One hole at infinite repulsion on a graph of six sites and eight bonds

Five electrons, at most one to a site, move with the hopping T for each spin, whose one-particle matrix is also called T. For this Hamiltonian H, enclose the lowest eigenvalue E₀, and compare it with the fully polarized states, for
  (a) T = (3c₁†c₂ + 3c₁†c₃ + 2c₂†c₃ + 3c₂†c₄ + 3c₃†c₄ + 3c₃†c₅ + 3c₃†c₆ + c₅†c₆ + h.c.)
  (b) T = (c₁†c₂ + 2c₁†c₃ + c₂†c₃ + c₂†c₄ + 2c₃†c₄ + c₃†c₅ + c₃†c₆ + c₅†c₆ + h.c.)
  (c) T = (c₁†c₂ + 3c₁†c₃ + c₂†c₃ + c₂†c₄ + 3c₃†c₄ + c₃†c₅ + c₃†c₆ + c₅†c₆ + h.c.)
  (d) T = (3c₁†c₂ + 3c₁†c₃ + c₂†c₃ + 2c₂†c₄ + 2c₃†c₄ + 2c₃†c₅ + 3c₃†c₆ + c₅†c₆ + h.c.)

Bounds are rounded outwards (lower ones down, upper ones up). Percentages come from the rounded numbers as printed.

(a) Split a state by the hole's site. Each hop maps one part unitarily onto another, so by Cauchy–Schwarz the energy is at least that of one particle whose amplitudes are the parts' norms, with every hopping negative (Nagaoka). For a positive vector, the least ratio of image to vector bounds that matrix from below. The negative hoppings map (15, 17, 23, 15, 10, 10) to (−120, −136, −184, −120, −79, −79), so E₀ ≥ −8.

Among polarized electrons the hole moves with −T. Here −T already has only negative hoppings, so a polarized state is a ground state. The amplitudes (6, 7, 9, 6, 4, 4) go to (−48, −54, −74, −48, −31, −31), and ⟨H⟩ = −1868/234 = −934/117 ≤ −7.9829.

Hence −8 ≤ E₀ ≤ −7.9829, a gap of 0.21% of the trial energy's depth below the spectrum's mean (at 0). Numerically (uncertified) E₀ ≈ −7.9865, so the lower bound has 79% of the slack.

(b) The negative hoppings map (2, 2, 3, 2, 1, 1) to (−8, −7, −12, −8, −4, −4), so E₀ ≥ −4.

Here −T already has only negative hoppings, so a polarized state is a ground state. The amplitudes (6, 5, 9, 6, 3, 3) go to (−23, −21, −35, −23, −12, −12), and ⟨H⟩ = −768/196 = −192/49 ≤ −3.9183.

Hence −4 ≤ E₀ ≤ −3.9183, a gap of 2.1% of the trial energy's depth below the spectrum's mean (at 0). Numerically E₀ ≈ −3.9212, so the lower bound has 96% of the slack.

(c) The negative hoppings map (13, 9, 19, 13, 5, 5) to (−66, −45, −97, −66, −24, −24), so E₀ ≥ −97/19 ≥ −5.1053.

Here −T already has only negative hoppings, so a polarized state is a ground state. The amplitudes (6, 4, 9, 6, 2, 2) go to (−31, −21, −44, −31, −11, −11), and ⟨H⟩ = −896/177 ≤ −5.0621.

Hence −5.1053 ≤ E₀ ≤ −5.0621, a gap of 0.85% of the trial energy's depth below the spectrum's mean (at 0). Numerically E₀ ≈ −5.0662, so the lower bound has 91% of the slack.

(d) The negative hoppings map (18, 16, 23, 12, 9, 12) to (−117, −101, −148, −78, −58, −78), so E₀ ≥ −13/2 = −6.5.

Here −T already has only negative hoppings, so a polarized state is a ground state. The amplitudes (6, 5, 8, 4, 3, 4) go to (−39, −34, −49, −26, −20, −27), and ⟨H⟩ = −1068/166 = −534/83 ≤ −6.4337.

Hence −6.5 ≤ E₀ ≤ −6.4337, a gap of 1.0% of the trial energy's depth below the spectrum's mean (at 0). Numerically E₀ ≈ −6.4416, so the lower bound has 88% of the slack.